Partition function of an Ising spin glass on the complete graph of 8 sites

Spins σ = ±1 on sites a to h have H = −ΣJσσ′ over 28 bonds.
J = 1: ae, bg, ch, de, df, dg
J = −1: ag, bd, be, bh, cd, cf, dh, fh
J = 2: ad, af, bc, bf, ce, cg, eh, fg
J = −2: ab, ac, ah, ef, eg, gh
Bound ln Z at kT = 2.

Bounds are rounded outwards (lower ones down, upper ones up), and the gaps between them come from the printed numbers.

As a trial state, keep only the tree ac, ad, ah, bf, ef, eh, fg. Correlations multiply along it, with t₁ = tanh(1/2) = 0.4621 and t₂ = tanh(1) = 0.7616, so the other bonds' J⟨σσ⟩ are: ab via hef, −2t₂⁴; ae via h, −t₂²; af via he, 2t₂³; ag via hef, −t₂⁴; bc via feha, −2t₂⁵; bd via feha, −t₂⁵; be via f, t₂²; bg via f, t₂²; bh via fe, t₂³; cd via a, t₂²; ce via ah, 2t₂³; cf via ahe, t₂⁴; cg via ahef, −2t₂⁵; ch via a, t₂²; de via ah, −t₂³; df via ahe, t₂⁴; dg via ahef, t₂⁵; dh via a, t₂²; eg via f, 2t₂²; fh via e, t₂²; gh via fe, 2t₂³. Gibbs–Bogoliubov adds (7t₂² + 6t₂³ − t₂⁴ − 4t₂⁵)/T to 8 ln 2 + 7 ln cosh(1), so ln Z ≥ 11.256. Retuning the tree's correlations gives 12.421, with bf moving most, to 0.02.

If a random tree contains each bond with probability ρ, then H is the mean of tree models with couplings J/ρ, and convexity bounds ln Z from above. With the four trees
ab, ae, bc, dg, dh, ef, eg
ad, ag, ah, be, bh, cg, fh
ac, bd, bg, cd, ce, ch, df
af, bf, cf, de, eh, fg, gh
equally likely, ln Z ≤ 8 ln 2 + (7/2) ln cosh(4) + (7/2) ln cosh(2) ≤ 21.758. Weighting all spanning trees by Π|J| makes ρ = |J| times the effective resistance: it runs from about 0.16 on ae to about 0.35 on ad. The unrounded values give 21.714.

Any n sites can hold Σρ ≤ n − 1, and within that limit the best ρ evens out |J|/ρ. The densest part is the whole graph, with Σ|J| = 42 for seven tree bonds. So ln Z ≤ 8 ln 2 + 7 ln cosh(3) ≤ 21.711, whatever the signs.

Splitting Z by the relative signs of some spins merges them into one, which feels the sum of their fields. Each line bounds one branch's ln Z with its own best ρ, after any constant ΣJσσ′/T among the merged spins.
a = g: field −b + 3d − e + 4f − 4h; −1/2 + 7 ln 2 + 6 ln cosh(11/4) ≤ 16.7177
a = −g: field −3b − 4c + d + 3e; 1/2 + 7 ln 2 + 6 ln cosh(31/12) ≤ 16.7273
a = g = e: field −2b + 2c + 4d + 2f − 2h; −1 + 6 ln 2 + 5 ln cosh(12/5) ≤ 11.7342
a = g = −e: field −2c + 2d + 6f − 6h; 6 ln 2 + 2 ln cosh(13/4) + 3 ln cosh(5/2) ≤ 14.7163
a = −g = e: field −4b − 2c + 2d − 2f + 2h; 2 + 6 ln 2 + 5 ln cosh(12/5) ≤ 14.7342
a = −g = −e: field −2b − 6c + 2f − 2h; −1 + 6 ln 2 + ln cosh(3) + 3 ln cosh(7/3) + ln cosh(2) ≤ 11.7419
a = g = e = b: field 4c + 3d + 4f − 3h; −2 + 5 ln 2 + 4 ln cosh(5/2) ≤ 8.72001
a = g = e = −b: field 5d − h; 5 ln 2 + ln cosh(5/2) + 3 ln cosh(7/6) ≤ 6.97753
a = g = −e = b: field d + 8f − 7h; 5 ln 2 + 2 ln cosh(4) + 2 ln cosh(3/2) ≤ 11.79100
a = g = −e = −b: field −4c + 3d + 4f − 5h; 5 ln 2 + 4 ln cosh(11/4) ≤ 11.70947
a = −g = e = b: field d + h; 5 ln 2 + 4 ln cosh(1) ≤ 5.20086
a = −g = e = −b: field −4c + 3d − 4f + 3h; 4 + 5 ln 2 + 4 ln cosh(5/2) ≤ 14.72001
a = −g = −e = b: field −4c − d + 4f − 3h; −2 + 5 ln 2 + 3 ln cosh(7/3) + ln cosh(2) ≤ 7.73938
a = −g = −e = −b: field −8c + d − h; 5 ln 2 + ln cosh(4) + 3 ln cosh(4/3) ≤ 8.89501
The table sums Z over these branches and those of further splits, giving each its own retuned tree for the lower bound. The spins are picked greedily for the upper bound, in an untimed search. Gaps are relative to ln Z − 8 ln 2, which by enumeration is 7.140.
spins merged | ln Z ≥ | ln Z ≤ | gap | time
ag | 12.642 | 17.416 | 67% | 0.1 s
age | 12.651 | 15.468 | 39% | 0.2 s
ageb | 12.670 | 14.824 | 30% | 0.2 s
agebc | 12.678 | 13.338 | 9.2% | 0.3 s

Of 56 rings of 3 bonds, 22 are frustrated; of 210 rings of 4 bonds, 106 are frustrated. Enumeration gives the levels −22 (×4), −20 (×2), −16 (×8), −14 (×10), … and ln Z = 12.685. Bethe's choice ρ = 1 gives 13.300. At other temperatures, without branching, ln Z is bounded as follows.
T | tree ≥ | exact | reweighted ≤
8 | 5.87 | 6.14 | 7.36
4 | 7.39 | 7.85 | 11.54
1 | 23.38 | 23.46 | 42.70
1/2 | 45.38 | 45.40 | 84.70